Two qubits with ZZ coupling, and one mode with rotating-wave coupling

With Pauli matrices X, Y, Z and an untruncated oscillator a, in units of a's quantum,
H = 0.5(Z₁ + Z₂) + 0.25Z₁Z₂ + a†a + [(0.6(X₁ + X₂) − 0.6i(Y₁ + Y₂))a† + h.c.].
Bound the ground energy E from below, by sums of squares and by constraints on the ground state's moments.

Bounds are rounded outwards (lower ones down, upper ones up). Gaps and percentages come from the printed numbers.

H is real and commutes with Z₁Z₂(−1)^(a†a) and the relabelling (2 → 1, 1 → 2). A Ritz state with up to 2 quanta gives E ≤ −1.94999999, which is S ≈ 1.20 below the uncoupled level at −0.750. Dropping the square A†A with A = 0.6(X₁ + X₂) − 0.6i(Y₁ + Y₂) + a leaves −1.44 − 0.22(Z₁ + Z₂) − 0.72(X₁X₂ + Y₁Y₂) + 0.25Z₁Z₂, so E ≥ −3.1300, a gap of 0.98 S.

Any other squares A†A may be dropped too, if what remains acts on the qubits alone. Letting A combine a, a† and qubit operators of the same symmetry gives −2.2345, closing 76% of that gap. Further terms in A, the best pair first, with the runners-up in brackets:
Z₁Z₂a and Z₁Z₂a†: −2.0465, 92% closed (in their place, the pair with X₁X₂a would reach about −2.1144 and that with Y₁Y₂a −2.1144).
(Z₁a + Z₂a) and (Z₁a† + Z₂a†): −1.95000001, 99.999998% closed (in their place, the pair with X₁X₂a would reach about −2.04647713 and that with (i(X₁Y₂a + Y₁X₂a)) −2.04647661).

Pruned and rounded, such a certificate is H = R + Σ Qᵢⱼvᵢ†vⱼ, with Q positive semidefinite and given by its lower triangle:
v = (X₁ + X₂, i(Y₁ + Y₂), X₁Z₂ + Z₁X₂, i(Y₁Z₂ + Z₁Y₂), a†, Z₁a + Z₂a, Z₁a† + Z₂a†, Z₁Z₂a, Z₁Z₂a†),
Q = [0.055; 0.036, 0.055; 0.015, −0.077, 0.275; −0.077, 0.015, −0.184, 0.275; 0.071, 0.071, −0.039, −0.039, 0.116; 0.008, −0.008, 0.041, −0.041, 0, 0.008; 0.016, 0.016, 0.016, 0.016, 0.035, 0, 0.036; −0.079, 0.079, −0.393, 0.393, 0, −0.07, 0, 0.68; −0.039, −0.039, 0.071, 0.071, −0.044, 0, 0.035, 0, 0.116].
Expanding reproduces H's terms with oscillators, here up to adjoints and relabelling:
X₁a: 0.071 − 0.008 + 0.016 + 0.041 + 0.016 + 0.393 + 0.071 = 0.6
iY₁a: −0.008 + 0.016 + 0.071 + 0.393 + 0.071 + 0.041 + 0.016 = 0.6
a†a: 0.116 + 2·0.008 + 2·0.036 + 0.68 + 0.116 = 1
X₁Z₂a: 0.008 + 0.016 + 0.079 − 0.039 − 0.039 − 0.041 + 0.016 = 0
iY₁Z₂a: 0.079 − 0.039 + 0.008 + 0.016 − 0.041 + 0.016 − 0.039 = 0
Z₁a†a: 2·0.035 − 2·0.07 + 2·0.035 = 0
Z₁Z₂a†a: −2·0.044 + 2·0.008 + 2·0.036 = 0
What remains is R = −1.624 + 0.004(Z₁ + Z₂) − 0.352(X₁X₂ + Y₁Y₂) − 0.35Z₁Z₂, whose lowest eigenvalue gives E ≥ −1.982. This short version closes 97% of the first gap.

Allowing every A that is linear in the oscillator is the same as minimizing ⟨H⟩ over moments of degree 2 with all ⟨A†A⟩ ≥ 0, and gives −1.95000001. An eigenstate also has ⟨[H, O]⟩ = 0.
A ground state has ⟨O†[H, O]⟩ ≥ 0 as well, since O cannot lower its energy. One case limits the fourth moment:
O = a²: ⟨1.2(X₁a†²a + X₂a†²a) − 1.2i(Y₁a†²a + Y₂a†²a) + 2a†²a²⟩ ≤ 0.

With O running over the products whose commutator fits the degree, and ⟨Oᵢ†[H, Oⱼ]⟩ a positive matrix, these constraints leave the bound at −1.95000001, a gap of 1.7e-8 S, both at degree 2 (19 moments, 30 ms) and at degree 4 (44 moments, 90 ms). The solver's residuals are bounded with the ground state's ‖aᵏψ‖ ≤ 2.4ᵏ, which follows from taking those powers for O. Maximizing ⟨H⟩ under all the constraints gives E ≤ −1.84 with no trial state.

With ⟨H⟩ held below the Ritz bound, the squares and commutators of degree 4, with the limits on fourth moments, enclose these moments of the equal mixture of ground states:
moment | optimum with squares of degree 2 (uncertified) | proved
⟨Z₁⟩ | −0.153 | [−0.1526, −0.1525]
⟨Z₁Z₂⟩ | −0.085 | [−0.0848, −0.0847]
⟨X₁a⟩ | −0.610 | [−0.6102, −0.6101]
⟨iY₁a⟩ | −0.610 | [−0.6102, −0.6101]
⟨a²⟩ | within 1e-4 of 0 | [−0.0001, 0.0001]
⟨a†a⟩ | 1.153 | [1.1525, 1.1526]